Envelope bounds from Coulomb and oscillator tangents

A particle in three dimensions has H = −∇² + V with V = 4 ln r (ħ²/2m = 1). E(n, ℓ) is the level with n radial nodes and angular momentum ℓ. Enclose E(0, 1), E(1, 0) and E(1, 2).

Bounds are rounded outwards (lower ones down, upper ones up). Percentage gaps come from the rounded numbers as printed.

Here V′ = 4/r, and
  (r²V′)′ = 4 ≥ 0
  (V′/r)′ = −8/r³ ≤ 0
So V is convex in −1/r and concave in r². It lies above each tangent A − Z/r, with levels A − Z²/(2n + 2ℓ + 2)², and below each tangent B + ω²r², with levels B + ω(4n + 2ℓ + 3).

E(0, 1). The best Coulomb contact solves r³V′ = 8, near r = 1.41. At r = 3/2, Z = r²V′ = 6 and A = V + rV′ = 4 + 4 ln(3/2), so E ≥ 4 + 4 ln(3/2) − (3/2)² = 7/4 + 4 ln(3/2) > 3.37. For the oscillator r³V′ = 25/2 near 1.77. At r = 5/3, ω² = V′/(2r) = 18/25 and B = V − rV′/2 = 4 ln(5/3) − 2, so E ≤ 4 ln(5/3) − 2 + 5√(18/25) < 4.29.

E(1, 0). The best Coulomb contact solves r³V′ = 8, near r = 1.41. At r = 3/2, Z = r²V′ = 6 and A = V + rV′ = 4 + 4 ln(3/2), so E ≥ 4 + 4 ln(3/2) − (3/2)² = 7/4 + 4 ln(3/2) > 3.37. For the oscillator r³V′ = 49/2 near 2.47. At r = 5/2, ω² = V′/(2r) = 8/25 and B = V − rV′/2 = 4 ln(5/2) − 2, so E ≤ 4 ln(5/2) − 2 + 7√(8/25) < 5.63.

E(1, 2). The best Coulomb contact solves r³V′ = 32, near r = 2.83. At r = 3, Z = r²V′ = 12 and A = V + rV′ = 4 + 4 ln 3, so E ≥ 4 + 4 ln 3 − (3/2)² = 7/4 + 4 ln 3 > 6.14. For the oscillator r³V′ = 121/2 near 3.89. At r = 4, ω² = V′/(2r) = 1/8 and B = V − rV′/2 = 4 ln 4 − 2, so E ≤ 4 ln 4 − 2 + 11√(1/8) < 7.44.

The bounds, and their gap as a share of the state's kinetic energy, are
level | lower | upper | numerical (uncertified) | kinetic energy (uncertified) | gap
E(0, 1) | 3.37 | 4.29 | 3.792 | 2.00 | 46%
E(1, 0) | 3.37 | 5.63 | 4.617 | 2.00 | 113%
E(1, 2) | 6.14 | 7.44 | 6.777 | 2.00 | 65%